Electron capture from B⁴⁺ (n = 3) into N⁶⁺ (n = 4)

An electron in ℝ³ has H = −½Δ − 7/r_A − 5/r_B in atomic units, with A and B fixed R apart. In ξ = (r_A+r_B)/R and η = (r_B−r_A)/R, the level 5fσ of NB¹¹⁺ has axial angular momentum m = 0, one node in ξ and 3 nodes in η, and 6gσ has one more in η (the names are those of the united atom). How close do their energies E come for 9 ≤ R ≤ 14?

Bounds are rounded outwards (lower ones down, upper ones up). Percentages and the tables' bounds on the gap come from the printed numbers.

A's n = 4 parabolic state with n₁ = 1, n₂ = 2 has E ≈ −49/32 − 5/R − 30/(7R²) + 360/(49R³), and B's n = 3 state with n₂ = 1 has E ≈ −25/18 − 7/R + 252/(25R³). To order 1/R these uncertified curves meet at 2/(41/288) = 14.0, and with all their terms at 11.2. Their combinations have 2 + 1 = 3 or 4 nodes in η.

With E = −2p²/R², 2r_Ar_B(H−E) is the sum of X = −∂(ξ²−1)∂ + p²(ξ²−1) − 12Rξ on ξ > 1 and Y = −∂(1−η²)∂ + p²(1−η²) − 2Rη on |η| < 1. Both levels use X's second eigenvalue α, with Y's fourth or fifth β. Those never coincide, so 5fσ and 6gσ can't cross. As α + β grows with p and vanishes at a level, the level is above a trial energy exactly when α + β > 0 there. On Laguerre and Legendre series, X and Y are diagonal plus a sum of squares. Dropping the squares beyond a cut gives exact floors under α and β, and zeroing the coefficients beyond it gives ceilings.
At R = 11.405 and p = 11.4048, 5fσ has α ≤ −82.291 and β ≤ 82.288, so α + β ≤ −0.003, and 6gσ has α ≥ −82.292 and β ≥ 82.297, so α + β ≥ 0.005. In Y, 130.1(1−η²) − 22.81η crests at η = −0.09 with the value 131.1, 48.8 above 5fσ's β ≈ 82.3, so the electron has to tunnel from B to A.

At 11.405, cuts at N Laguerre and L Legendre terms give:
N | L | 5fσ | 6gσ | apart by at least | time
3 | 8 | [−3.59, −1.94] | [−2.77, −1.74] | overlap | 6 ms
3 | 10 | [−2.18, −1.99] | [−2.10, −1.91] | overlap | 6 ms
3 | 12 | [−2.072, −1.998] | [−2.012, −1.986] | overlap | 6 ms
3 | 14 | [−2.012, −1.999] | [−2.009, −1.998] | overlap | 7 ms
4 | 16 | [−2.00018, −2.00001] | [−1.99990, −1.99978] | 0.00011 | 8 ms
5 | 18 | [−2.000029, −2.000026] | [−1.999802, −1.999799] | 0.000224 | 7 ms

From 9 to 14 the two trade places. The last column has each one's probability (uncertified) of being on B's side of the crest in Y's potential.
R | 5fσ | 6gσ | gap ≤ | on B
9 | [−2.164, −2.163] | [−2.137, −2.136] | 0.028 | 0.99, 0.01
11.35 | [−2.00289, −2.00288] | [−2.00232, −2.00231] | 0.00058 | 0.95, 0.05
11.39 | [−2.00078, −2.00077] | [−2.00052, −2.00051] | 0.00027 | 0.74, 0.26
11.405 | [−2.0000268, −2.0000267] | [−1.9997995, −1.9997994] | 0.000228 | 0.46, 0.54
11.42 | [−1.99933, −1.99932] | [−1.99905, −1.99904] | 0.00029 | 0.21, 0.79
11.45 | [−1.99799, −1.99798] | [−1.99749, −1.99748] | 0.00051 | 0.05, 0.95
14 | [−1.909, −1.908] | [−1.887, −1.886] | 0.023 | <0.01, >0.99

A table says nothing between its rows, but the product RE falls as R grows, by the virial theorem. So on a stretch [x, y] the gap is at least (y × 6gσ's floor at y − x × 5fσ's ceiling at x)/y. For instance,
on [13.85, 14], (13.85×1.912 − 14×1.887)/14 ≥ 0.00451;
on [13.71, 13.85], (13.71×1.916 − 13.85×1.893)/13.85 ≥ 0.00363;
on [13.58, 13.71], (13.58×1.92 − 13.71×1.898)/13.71 ≥ 0.00379;
on [11.40542, 11.40591], (11.40542×2.000006 − 11.40591×1.999755)/11.40591 ≥ 0.000165;
on [11.40494, 11.40542], (11.40494×2.000029 − 11.40542×1.999779)/11.40542 ≥ 0.000165;
on [11.40446, 11.40494], (11.40446×2.000052 − 11.40494×1.999803)/11.40494 ≥ 0.000164;
on [9.1, 9.22], (9.1×2.155 − 9.22×2.121)/9.22 ≥ 0.00595;
on [9, 9.1], (9×2.163 − 9.1×2.129)/9.1 ≥ 0.0102.
247 stretches prove a gap of at least 0.000150, 407 stretches (4.9 s) prove 0.000210, and 690 stretches (7.8 s) prove 0.000223. So the least gap is in [0.000223, 0.000228], which fixes it to 2.2%; its top end is 0.016% of B⁴⁺'s n = 3 binding energy.

The slopes of the two series differ by 2/R² − 8.57/R³ − 8.20/R⁴ = 0.00912 at R = 11.4. With that, Landau–Zener theory (no bound) gives even odds of capture in one passage at the radial speed π(0.000228)²/(2 ln 2 × 0.00912) = 1.3×10⁻⁵.